Flux 0 or π in the t–J model on a chain with four-rings and five sites per cell

Spin-½ electrons move on an infinite one-dimensional lattice with sites A, B, C, D and E in each cell, and the operators c are projected so that no site is doubly occupied. Each cell's bonds, with the far end's cell offset in brackets, are of three types:
  α: A–E
  β: B–C, C–D
  γ: B–E, D–E, E–B(1), E–D(1)
Coordination numbers are 1 for A, 3 for B and D, 2 for C, and 5 for E.

  H = Σ_bonds [−t T_ij + J(S_i·S_j − (1/4) n_i n_j)],

with T_ij = Σ_σ (c†_iσ c_jσ + h.c.), n_i = n_i↑ + n_i↓ and S_i the spin at i. Here t = 1 and J = 0.4. In a second model t has the opposite sign on C–D, in every cell. Which has the lower ground-state energy per site e, at n = 1/10, 1/5, 2/5, 3/5 and 4/5 electrons per site?

Bounds are rounded outwards (lower ones down, upper ones up), and a tiny safety margin can shift even round values. Gaps come from the printed numbers.

Only the product of signs around a ring matters. The mean diagonal element of the k-th power of the matrix −t_ij sums closed walks of k steps. For k = 2 to 6 it is 2.8, 0, 21.2, 0 and 187.6 in the first model, and 2.8, 0, 14.8, 0 and 101.2 in the second, so rings of four sites tell them apart.

Lower bounds come from Anderson's argument. In a symmetry-averaged state equivalent terms have equal means, so one cell of H − μ Σ n_i has the same mean as any cluster operator h with the same total coefficient for each type of term. That mean is at least the lowest level of h over all particle numbers. The equivalent sites are B ~ D. In the second model the symmetries may change signs of c, so within a type a hopping on a reversed bond counts with a minus sign. The coefficients are optimized on the sites A0 B0 C0 D0 E0, and then on E0 A1 B1 C1 D1 E1 B2 C2 D2 E2, there with T_ij and S_i·S_j allowed on further pairs, in 4 s a point. Sites are named by position, so B1 is site B of cell 1. Upper bounds are from matrix-product states of bond dimension up to 56. The gap between the two is given relative to the energy that the upper bound gains over uncorrelated sites, filled at random.

For the first model at n = 2/5, with sites numbered from 1 as listed, the coefficients on five sites, at μ = −0.03, round to
  h = −T_15 − 2(T_23 + T_34)/2 − 4(T_25 + T_45)/2 + 0.4 S_1·S_5 + 0.8(S_2·S_3 + S_3·S_4)/2 + 1.6(S_2·S_5 + S_4·S_5)/2 − 0.1 n_1 n_5 − 0.2(n_2 n_3 + n_3 n_4)/2 − 0.4(n_2 n_5 + n_4 n_5)/2 + 0.03 n_1 + 0.06(n_2 + n_4)/2 + 0.03 n_3 + 0.03 n_5.
With 0, 1, 2, … electrons the lowest levels are about 0.00, −3.26, −4.739, −4.737, −3.66, −1.79. The proved minimum gives e ≥ [−4.7386 − 0.03 × 2]/5 ≥ −0.9598.

For the second, the coefficients on five sites, at μ = −0.34, round to
  h = −T_15 − T_23 + T_34 − 2 T_25 − 2 T_45 + 0.4 S_1·S_5 + 0.4 S_2·S_3 + 0.4 S_3·S_4 + 0.8 S_2·S_5 + 0.8 S_4·S_5 − 0.1 n_1 n_5 − 0.1 n_2 n_3 − 0.1 n_3 n_4 − 0.2 n_2 n_5 − 0.2 n_4 n_5 + 0.34 n_1 + 0.34 n_2 + 0.34 n_4 + 0.34 n_3 + 0.34 n_5.
The levels are about 0.00, −2.66, −3.734, −3.725, −2.61, −0.24. The proved minimum gives e ≥ [−3.7343 − 0.34 × 2]/5 ≥ −0.8829.

The table's other lower bounds, including all those on 10 sites, come from separate certificates that are not shown. Unless stated otherwise, what follows uses the better lower bound in each row.
n | model | lower bound, 5 sites | lower bound, 10 sites | upper bound | uncorrelated sites | gap
1/10 | first | −0.3290 | −0.3211 | −0.3094 | −0.0014 | 3.8%
1/10 | second | −0.3001 | −0.2905 | −0.2785 | −0.0014 | 4.3%
1/5 | first | −0.6578 | −0.5645 | −0.5407 | −0.0056 | 4.4%
1/5 | second | −0.6001 | −0.4944 | −0.4708 | −0.0056 | 5.1%
2/5 | first | −0.9598 | −0.7917 | −0.7697 | −0.0224 | 2.9%
2/5 | second | −0.8829 | −0.7456 | −0.7220 | −0.0224 | 3.4%
3/5 | first | −0.9655 | −0.8012 | −0.7929 | −0.0504 | 1.1%
3/5 | second | −0.9491 | −0.8017 | −0.7789 | −0.0504 | 3.1%
4/5 | first | −0.7564 | −0.6243 | −0.6071 | −0.0896 | 3.3%
4/5 | second | −0.7932 | −0.6669 | −0.6498 | −0.0896 | 3.1%

The second energy minus the first lies, at
  n = 1/10: between −0.2905 + 0.3094 = 0.0189 and −0.2785 + 0.3211 = 0.0426, so the first model is lower.
  n = 1/5: between −0.4944 + 0.5407 = 0.0463 and −0.4708 + 0.5645 = 0.0937, so the first model is lower.
  n = 2/5: between −0.7456 + 0.7697 = 0.0241 and −0.7220 + 0.7917 = 0.0697, so the first model is lower.
  n = 3/5: between −0.8017 + 0.7929 = −0.0088 and −0.7789 + 0.8012 = 0.0223, so these bounds do not decide. The trial energies differ by 0.014.
  n = 4/5: between −0.6669 + 0.6071 = −0.0598 and −0.6498 + 0.6243 = −0.0255, so the second model is lower.
The 5-site bounds already decide n = 1/10. By continuity the two energies cross between n = 2/5 and 4/5.